Ground state of 24 particles with the logarithmic repulsion −ln r on an open cylinder

24 identical classical particles lie on the cylinder ρ = 1, 0 ≤ z ≤ 4 (ρ is the distance from the z axis). Each of the 276 pairs adds v = −ln r, with r the straight-line distance. Enclose the lowest energy E₀ over all configurations.

Bounds are rounded outwards (lower ones down, upper ones up). Gaps come from the printed bounds.

The tangent in r² at r = 3.23 gives v ≥ −0.67249 − 0.047926r² (rounded outwards). All points lie in a ball of squared radius 5, so Σ_pairs r² ≤ 2880, and E₀ ≥ −323.7. A regular 24-gon at ρ = 1 has the distances 0.261, 0.518, 0.765, 1, 1.218, 1.414, 1.587, 1.732, 1.848, 1.932, 1.983, 2. Unrounded, they give v = 1.34, 0.658, 0.267, 0, −0.197, −0.347, −0.462, −0.549, −0.614, −0.658, −0.685, −0.693, so E₀ ≤ −38.

The best of 600 numerical descents (point group C1), with its particles grouped by place on the meridian, and with distances and energies from the unrounded positions:
particles | ρ | z | azimuths φ (°) | nearest r | Σv within
11 | 1 | 0 | 0 33 65 98 131 164 196 229 262 295 327 | 0.563 | −13.188
3 | 1 | 2.191 | 57 177 297 | 1.732 | −1.648
10 | 1 | 4 | 28 64 100 136 172 208 244 280 316 352 | 0.61 to 0.62 | −11.513
Pairs between rows add −31.261 (1 with 2), −158.800 (1 with 3), −24.367 (2 with 3). The total, verified and rounded up, gives E₀ ≤ −240.77.

Let K(x, x′) = Σ_m K_m(s, s′) cos m(φ − φ′), s being the place on the meridian. If each K_m is a positive semidefinite form in a few functions of s, then Σ_ij K, with i = j included, is a sum of squares. Subtracting it and sharing the one-body terms among the pairs gives E₀ ≥ 276 min [v − 2K(x, x′) + W(x) + W(x′)] with W = −K(x, x)/23. With functions adapted to the trial configuration above, a semidefinite program picks K at sampled positions, and the minimum is then bounded rigorously on small cells that cover all positions. Its dual, the relaxed optimum, is a pair distribution that no configuration need have. The table gives its (uncertified) particle count and mean z in zones cut midway between the rows above. Gaps are relative to 24a|v′(a)| = 24.0, with a = 0.615 the median nearest distance.
functions for m = 0, 1, … | relaxed optimum | lower bound | gap | seconds
5 3 2 | 10.47 at ≈0, 2.96 at 1.99, 10.57 at 4 | −253.7 | 54% | 5.2
6 5 4 2 | 10.53 at 0.01, 2.94 at 2.04, 10.53 at 3.99 | −246.38 | 23% | 4.8
8 7 6 6 4 1 | 10.58 at ≈0, 2.78 at 1.99, 10.64 at 4 | −242.52 | 7.3% | 5.5
11 10 9 9 8 6 5 2 | 10.5 at ≈0, 3 at 2, 10.5 at 4 | −241.15 | 1.6% | 7.2
13 12 11 11 10 9 7 6 3 | 10.49 at ≈0, 3.02 at 2, 10.49 at 4 | −241.05 | 1.2% | 6.5

A harmonic costs nothing on a thin ring where its own sum vanishes. On the trial's largest row, the unrounded angles give Σ_ij cos m(φ − φ′) = 0, 0, 0.0002, 0, 2×10⁻⁸, 8×10⁻⁹, 0, 0.001 for m = 1 to 8. Of the best kernel's gap of 0.28 (with shares from unrounded values), 71% is the trial's Σ_ij K, led by m = 0 (70%). Passing from sampled positions to whole cells loses 2%, and the rest is pairs above the minimum.

The number n of particles with 1.125 < z < 2.875 is 3 in the trial and 3.02 in the best kernel's relaxed optimum. Once n is fixed, pairs with two, one or no particles there can have separate minima. For n = 3 a new kernel gives 3 × (−0.91624) + 63 × (−0.87388) + 210 × (−0.87256) ≥ −241.05. One more kernel is made for n = 0 to 2 together and one for n = 4 to 24 together (35 s in all), and each n takes the best bound from any kernel, the earlier ones included:
n | E, at least
0 | −240.44
1 | −240.53
2 | −240.84
3 | −241.05
4 | −240.70
5 | −240.06
6 to 24 | −239.43
Bounds above −240.77 rule out all but n = 2 and 3 for a ground state. In all, −241.05 ≤ E₀ ≤ −240.77, a gap of 1.2% against the tangent's 346%.